Ground-state bootstrap of a loop of three Josephson junctions

Superconducting islands 1 and 2 and the ground, 0, are joined by the junctions 1–0, 1–2 and 2–0. A junction of the default area, 1, has capacitance C and Josephson energy 4, in units of e²/2C. H = 4nᵀc⁻¹n + V, where c is the capacitance matrix in units of C, nⱼ = −i ∂/∂φⱼ counts Cooper pairs, with no cut-off, and
  V = −4 cos φ₁ − 4 cos φ₂ − 4 cos(φ₁ − φ₂).
Bound the ground energy E₀ on both sides.

Bounds, including derived ones, are rounded outwards (lower ones down, upper ones up). Gaps and growth factors come from the printed numbers.

Here c = [2, −1; −1, 2], so the charging energy is (8n₁² + 8n₁n₂ + 8n₂²)/3. The ground state is invariant under (φ₁, φ₂) → (−φ₁, −φ₂) and (φ₁, φ₂) → (φ₂, φ₁). For an angle θ, write i[H, θ] = 2κm with [θ, m] = i, and V′ = i[m, V]. The stationarity of m sin tθ is the recursion 2κt⟨m cos tθ m⟩ = ⟨V′ sin tθ⟩ − ½κt³⟨cos tθ⟩. For instance, at t = 1:
  θ = φ₁: κ = 8/3, m = n₁ + 0.5n₂, V′ = 4 sin φ₁ + 2 sin φ₂ + 2 sin(φ₁ − φ₂)
    ⟨m cos θ m⟩ = (6 − 4⟨cos φ₁⟩ + 3⟨cos φ₂⟩ − 6⟨cos 2φ₁⟩ − 3⟨cos(φ₁ + φ₂)⟩ + 3⟨cos(φ₁ − φ₂)⟩ − 3⟨cos(2φ₁ − φ₂)⟩)/16
  θ = φ₁ − φ₂: κ = 8/3, m = 0.5n₁ − 0.5n₂, V′ = 2 sin φ₁ − 2 sin φ₂ + 4 sin(φ₁ − φ₂)
    ⟨m cos θ m⟩ = (6 + 3⟨cos φ₁⟩ + 3⟨cos φ₂⟩ − 4⟨cos(φ₁ − φ₂)⟩ − 3⟨cos(2φ₁ − φ₂)⟩ − 3⟨cos(φ₁ − 2φ₂)⟩ − 6⟨cos(2φ₁ − 2φ₂)⟩)/16

For a real periodic F, H is the local energy ε = (H exp F)/exp F plus a positive form in the operators ∂ⱼ − ∂ⱼF. Take
  F = 0.7 cos φ₁ + 0.7 cos φ₂ + 0.7 cos(φ₁ − φ₂)
  ∂₁F = −0.7 sin φ₁ − 0.7 sin(φ₁ − φ₂)
  ∂₂F = −0.7 sin φ₂ + 0.7 sin(φ₁ − φ₂)
  ε = (−147 − 209 cos φ₁ − 209 cos φ₂ + 49 cos 2φ₁ + 49 cos(φ₁ + φ₂) − 209 cos(φ₁ − φ₂) + 49 cos 2φ₂ + 49 cos(2φ₁ − φ₂) + 49 cos(φ₁ − 2φ₂) + 49 cos(2φ₁ − 2φ₂))/75
A sum of squares proves ε ≥ −7.23, so E₀ ≥ −7.23. With more harmonics,
  F = 0.88 cos φ₁ + 0.88 cos φ₂ − 0.08 cos(φ₁ + φ₂) + 0.88 cos(φ₁ − φ₂) − 0.08 cos(2φ₁ − φ₂) − 0.08 cos(φ₁ − 2φ₂)
  ε = (−5952 − 3980 cos φ₁ − 3980 cos φ₂ + 1936 cos 2φ₁ + 688 cos(φ₁ + φ₂) − 3980 cos(φ₁ − φ₂) + 1936 cos 2φ₂ + 48 cos 3φ₁ − 528 cos(2φ₁ + φ₂) + 688 cos(2φ₁ − φ₂) − 528 cos(φ₁ + 2φ₂) + 688 cos(φ₁ − 2φ₂) + 48 cos 3φ₂ − 528 cos(3φ₁ − φ₂) + 48 cos(2φ₁ + 2φ₂) + 1936 cos(2φ₁ − 2φ₂) − 528 cos(φ₁ − 3φ₂) − 528 cos(3φ₁ − 2φ₂) − 528 cos(2φ₁ − 3φ₂) + 48 cos(4φ₁ − 2φ₂) + 48 cos(3φ₁ − 3φ₂) + 48 cos(2φ₁ − 4φ₂))/1875
Now ε ≥ −6.89, so E₀ ≥ −6.89.

At level L, an operator O combines products of up to L of V's exponentials, and of up to L − 1 with one nⱼ. Every state has ⟨O†O⟩ ≥ 0, and the ground state is stationary and has ⟨O†[H, O]⟩ ≥ 0 too. The least and greatest ⟨H⟩ that they allow bound E₀, by exactly checked semidefinite duals. The gap is from the lower bound to the best trial energy, relative to the zero-point energy, E₀ − min V ≈ 5.30.

L | operators | lower, from ⟨O†O⟩ alone | lower | upper | gap | seconds
1 | 9 | −7.22 | −7.12 | none | 0.079 | 0.1
2 | 33 | −6.737 | −6.7097 | −5.17 | 0.0019 | 0.2
3 | 75 | −6.7059 | −6.69999 | −6.59 | 4.9×10⁻⁵ | 1
4 | 135 | −6.7014 | −6.6997371 | −6.656 | 1.1×10⁻⁶ | 8

Trial states give E₀ ≤ −6.00 (a product state) and E₀ ≤ −6.6997315 (all |nⱼ| ≤ 15). With constraints left out at level 2:

restriction | lower | distance from the best trial energy grows by
no exponential multiplies an nⱼ | −6.81 | ×11
only multiples of one term's angle | −6.713 | ×1.3
⟨O†[H, O]⟩ ≥ 0 only at level 1, stationarity kept | −6.736 | ×3.6
no new operator uses φ₁ or φ₂ | −6.92 | ×22
no new operator uses φ₁ − φ₂ | −6.722 | ×2.2

The constraints bound other means too. The last two columns are uncertified.

mean of | certified at level 2, with ⟨H⟩ ≤ the trial energy | an optimum of ⟨O†O⟩ ≥ 0 at level 1 | product state
cos φ₁ | [0.7604, 0.7656] | 0.77 | 0.78
cos(φ₁ − φ₂) | [0.7599, 0.7656] | 0.77 | 0.61
n₁² | [0.607, 0.622] | 0.49 | 0.50
n₁n₂ | [−0.314, −0.301] | −0.25 | 0 within 10⁻⁴

O = −0.5 sin φ₁ + 0.5 sin φ₂ − sin(φ₁ − φ₂) has zero mean, ⟨O[H, O]⟩ ≤ 3.908 and ⟨O²⟩ ≥ 0.725, so E₁ − E₀ ≤ 5.391 (diagonalization gives 4.916). With a flux phase of π/2 on junction 1–2 instead, level 2 and a trial state put E₀ in [−5.5138, −5.5048], higher by at least 1.18. With a flux phase of π on junction 1–2 instead, level 2 and a trial state put E₀ in [−2.9689, −2.9653], higher by at least 3.73. Second-order perturbation theory gives −9.00, which is provably too low. The harmonic approximation min V + ½Σω, with min V ≈ −12 and ω ≈ 5.66, 5.66, gives −6.34, which is provably too high.